Temple's bound for H₅⁴⁺ as a piece of the face-centred cubic lattice

Nuclei 1–5, each of charge 1, are fixed at (0,0,0), (1,0,1), (2,1,1), (3,1,0) and (3,2,1), in units of 3/√2. An electron in ℝ³, at distances r₁, …, r₅ from them, has H = −½Δ − 1/r₁ − … − 1/r₅ in atomic units. We enclose its ground energy E from a trial function's mean ⟨H⟩ and variance σ².

Bounds are rounded outwards (lower ones down, upper ones up), and gaps come from the printed numbers. Each basis's ⟨H⟩ and Eckart's numerator are rounded up, and ρ and Eckart's denominator down.

The point group is C₁, and no two sites are equivalent. The distances, which the sums use unrounded, are
site | to 1 | to 2 | to 3 | to 4 | to 5 | others' charge/distance, summed | ⟨H⟩ in its 1s orbital
1 | 0 | 3 | 5.20 | 6.71 | 7.94 | 0.801 | −1.30
2 | 3 | 0 | 3 | 5.20 | 6 | 1.03 | −1.52
3 | 5.20 | 3 | 0 | 3 | 3 | 1.19 | −1.68
4 | 6.71 | 5.20 | 3 | 0 | 3 | 1.01 | −1.50
5 | 7.94 | 6 | 3 | 3 | 0 | 0.959 | −1.45

If ρ is at most the next level, then ⟨(H−E)(H−ρ)⟩ ≥ 0, so E ≥ ⟨H⟩ − σ²/(ρ − ⟨H⟩) once ⟨H⟩ < ρ. Birman–Schwinger with N Sturmian shells on each of the 5 sites and a bounded tail certifies these floors under the first three levels:
N | lowest | second | third | time
2 | −2.76 | −2.74 | −2.72 | 40 ms
4 | −1.91 | −1.79 | −1.71 | 70 ms
6 | −1.79 | −1.62 | −1.50 | 0.3 s
8 | −1.77 | −1.58 | −1.45 | 1.5 s
9 | −1.760 | −1.569 | −1.436 | 3.3 s
So take ρ = −1.57.

As a first trial function u, add up
e^(−0.8r₁²);
3e^(−0.8r₂²);
3e^(−0.1r₃²) + 10e^(−0.8r₃²);
4e^(−0.8r₄²);
3e^(−0.8r₅²).
With T = −½Δ and V = T − H, normalized u has ⟨T⟩ = 0.412, ⟨V⟩ = 2.086, ‖Tu‖² = 0.623, 2⟨Tu,Vu⟩ = 2.567 and ⟨V²⟩ = 5.127. So ⟨H⟩ is in [−1.674, −1.673] and σ² = ‖Hu‖² − ⟨H⟩² ≈ 0.623 − 2.567 + 5.127 − 2.801, from unrounded integrals, is at most 0.382, which gives E ≥ −1.674 − 0.382/0.103 ≥ −5.39.

Now give each site Gaussians with exponents 0.02×2.5ʲ, j = 0–31 for s, 1–10 for p, 1–6 for d and 2–4 for f; the interval integrals take 19 s. Temple uses the Ritz vector, and Lehmann's bound is Temple's maximized over the basis, which grows in j or in angular momentum, whichever gives the smaller σ². The split is the percentage of σ² within 0.12 of a site, from 0.12 to 1.2, and beyond 1.2 (uncertified).
basis | size | ⟨H⟩ | σ² ≤ | split | Temple | Lehmann | its gap/(−E)
s, j≤3 | 20 | −1.680 | 0.292 | 34/53/13 | −4.34 | −4.17 | 142%
s, j≤6 | 35 | −1.732 | 0.223 | 79/16/5 | −3.11 | −2.89 | 66%
s, j≤10 | 55 | −1.734 | 0.0613 | 69/12/19 | −2.11 | −2.08 | 20%
s, j≤15 | 80 | −1.734 | 0.0238 | 19/31/50 | −1.88 | −1.86 | 7.2%
sp, j≤15 | 230 | −1.7491 | 0.00652 | 64/11/25 | −1.786 | −1.785 | 2.1%
sp, j≤20 | 255 | −1.7491 | 0.00281 | 16/25/59 | −1.765 | −1.764 | 0.85%
spd, j≤20 | 405 | −1.75004 | 0.000617 | 70/12/18 | −1.7535 | −1.7532 | 0.18%
spd, j≤25 | 430 | −1.75004 | 0.000245 | 23/30/47 | −1.7515 | −1.7511 | 0.061%
spdf, j≤25 | 535 | −1.750077 | 8.42×10⁻⁵ | 59/20/21 | −1.75055 | −1.75044 | 0.021%
spdf, j≤31 | 565 | −1.750077 | 4.38×10⁻⁵ | 20/40/40 | −1.75033 | −1.75022 | 0.0082%
In the last row Temple's bound is 4.38×10⁻⁵/0.180 ≈ 0.00024 under ⟨H⟩, and beats the Sturmian floor −1.760.

Raising the top exponent from 4.9 to 191 divides σ² by 3.6 and lifts Temple's bound by 1.0, while the unrounded ⟨H⟩ moves by 0.002. A missing cusp costs variance in proportion to (charge × ψ)² at the site. The best ψ has |ψ| = 0.024 at {1}, |ψ| = 0.15 at {2}, |ψ| = 0.47 at {3}, |ψ| = 0.21 at {4} and |ψ| = 0.17 at {5}, which, counting every site, predicts shares of <1%, 7%, 70%, 14% and 9%; within 0.12 of the sites, the row s, j≤6 has <1%, 8%, 72%, 12% and 8%.

Leaving out some of the 565 functions moves the two unrounded bounds as follows:
left out | ⟨H⟩ rises by | Lehmann falls by
j>10 | 7.8×10⁻⁶ | 0.20
exponents up to 0.05 | 2.7×10⁻⁷ | 5.8×10⁻⁶
p | 0.0014 | 0.019
d | 0.00064 | 0.0088
f | 2.8×10⁻⁵ | 0.00064
those on {1} | 0.00013 | 0.00037
those on {2} | 0.0039 | 0.0032
those on {3} | 0.049 | 0.38
those on {4} | 0.0091 | 0.013
those on {5} | 0.0056 | 0.0099

The second level's floor from N = 4, −1.79, is under E itself and can't serve as ρ. With ρ = −1.62 from N = 6, Temple's last gap would be 0.00034 in place of 0.00024. Lehmann's method with two levels under ρ = −1.44 gives E ≥ −1.75016. Its floor for the second level, with the second Ritz value, puts that level in [−1.55286, −1.55269], which is [0.19721, 0.19747] above E. By Eckart's inequality, at most (⟨H⟩ − E)/(ρ − E) ≤ 8.3×10⁻⁵/0.180 ≤ 0.00047 of the last Ritz vector's squared norm lies outside the true state. Altogether −1.75016 ≤ E ≤ −1.750077.